Bound states of a waveguide link with two leads

· A · · ↑
B C D E F
G H I · ↓
J K · · ·
L M · · ·

The lettered columns are 2, 2, 2, 3 and 2 wide, and the rows, from the top, 2, 2, 3, 2 and 3 high. Each arrow continues its row or column to infinity. With hard walls, bound the eigenvalues λₙ of −∇² below the continuum.

Bounds are rounded outwards (lower ones down, upper ones up). Gaps and binding energies come from the printed numbers.

The leads are 2 wide, so the continuum's edge is π²/4 = 2.467401. Hersch's method gives each shared border its own number p, and adds p∫ψ² over that border to the energy on one side and −p∫ψ² on the other, which changes nothing in total. Each piece then separates into intervals with these Robin coefficients at their ends (∞ at walls), and λ₁ is at least the lowest piece's level. The table gives each interval's two coefficients and its ground state, with rounded constants and coordinates measured within the piece, and adds up the exact levels, each rounded down.

piece | x ends: ground state | y ends: ground state | level ≥
A | (∞, ∞): sin(πx/2) | (−1.41, ∞): sinh(1.40(2−y)) | 2.467 − 1.959 = 0.508
B | (∞, −0.41): sin(0.361x) | (−0.23, ∞): sin(0.603(2−y)) | 0.130 + 0.363 = 0.493
C | (0.41, 0.34): cos(0.576x − 0.62) | (−0.22, 1.41): sin(0.395(2−y) + 0.27) | 0.331 + 0.155 = 0.486
D | (−0.34, 1.4): sin(0.178(2−x) + 0.13) | (−0.15, ∞): sin(0.676(2−y)) | 0.031 + 0.457 = 0.488
E | (−1.4, 0.77): cosh(1.40(3−x) + 0.62) | (∞, ∞): sin(πy/2) | −1.961 + 2.467 = 0.506
F | (−0.77, ∞): sinh(0.672(2−x)) | (1.41, 1.41): cos(0.969y − 0.97) | −0.452 + 0.938 = 0.486
G | (∞, −0.24): sin(0.593x) | (0.23, 0.23): cos(0.370y − 0.56) | 0.351 + 0.137 = 0.488
H | (0.24, 0.42): cos(0.540x − 0.42) | (0.49, 0.22): cos(0.437y − 0.84) | 0.291 + 0.190 = 0.481
I | (−0.42, ∞): sin(0.341(2−x)) | (∞, 0.15): sin(0.605y) | 0.116 + 0.365 = 0.481
J | (∞, −0.13): sin(0.693x) | (0.47, −0.23): sin(0.101y + 0.21) | 0.479 + 0.010 = 0.489
K | (0.13, ∞): sin(0.860(2−x)) | (0.44, −0.49): cosh(0.498y + 1.4) | 0.740 − 0.249 = 0.491
L | (∞, 0.02): sin(0.798x) | (∞, −0.47): sinh(0.385y) | 0.636 − 0.149 = 0.487
M | (−0.02, ∞): sin(0.772(2−x)) | (∞, −0.44): sinh(0.337y) | 0.596 − 0.114 = 0.482

The leads at F, with p = −1.41, have π²/4 − 1.41² ≥ 0.479. So λ₁ ≥ 0.479.

Cutting off a lead 1.5 widths down with a Robin wall of coefficient κ leaves a tail that costs at least its threshold minus κ². So λₙ is at least the smaller of that and the cut region's n-th level, which finite elements bound by Lehmann–Goerisch. The same functions, with tails that decay at the rate κ, give upper bounds. Binding is the edge minus the upper bound.

n | κ | lower | upper | binding/edge | gap/binding
1 | 1.396 | 0.517287 | 0.517290 | 79.0% | 0.00015%
2 | 1.27 | 0.853478 | 0.853481 | 65.4% | 0.00019%
3 | 1.093 | 1.27183 | 1.27184 | 48.5% | 0.00084%
4 | 1 | 1.46680 | 1.46682 | 40.6% | 0.0020%
5 | 0.7804 | 1.85815 | 1.85817 | 24.7% | 0.0033%
6 | 0.6943 | 1.98508 | 1.98516 | 19.5% | 0.017%
7 | 0.4103 | 2.29892 | 2.29896 | 6.83% | 0.024%

Neumann cuts at the arrows' tails leave level 8 at or above 2.576, so exactly seven levels lie below the edge. The maps give the trial probabilities in percent (uncertified), with the sign of ψ, or ± where both signs matter.

n = 1, with under 1% in the leads:
 · <1  ·  ·  ·
 4 13  4 <1 <1
17 41  9  ·  ·
 4  6  ·  ·  ·
 1  1  ·  ·  ·

n = 2, with under 1% in the leads:
  ·  <1   ·   ·   ·
 −2  −8  −4  <1  <1
 ±4  ±7  −3   ·   ·
+20 +19   ·   ·   ·
+17 +16   ·   ·   ·

n = 3, with under 1% in the leads (rounding makes the sum 101%):
  ·  −1   ·   ·   ·
 <1 −11 −11  <1  <1
+17 ±15  −6   ·   ·
 ±4  ±4   ·   ·   ·
−16 −16   ·   ·   ·

n = 4, with under 1% in the leads:
  ·  −1   ·   ·   ·
−18 −13  +5  <1  <1
−15 ±17 +25   ·   ·
 <1  +2   ·   ·   ·
 −2  −2   ·   ·   ·

n = 5, with under 1% in the leads:
  ·  +2   ·   ·   ·
 ±1 +13 +10  +1  <1
 ±5 −15  ±6   ·   ·
+14  +9   ·   ·   ·
−12 −12   ·   ·   ·

n = 6, with 22% in the leads:
  ·  <1   ·   ·   ·
 <1  −1  <1 +18 +59
 <1  <1  <1   ·   ·
 <1  <1   ·   ·   ·
 <1  <1   ·   ·   ·

n = 7, with 1% in the leads:
  ·  −1   ·   ·   ·
 −3  −7 +23  +7  −1
+24  ±9  ±6   ·   ·
 ±2  −9   ·   ·   ·
 +4  ±3   ·   ·   ·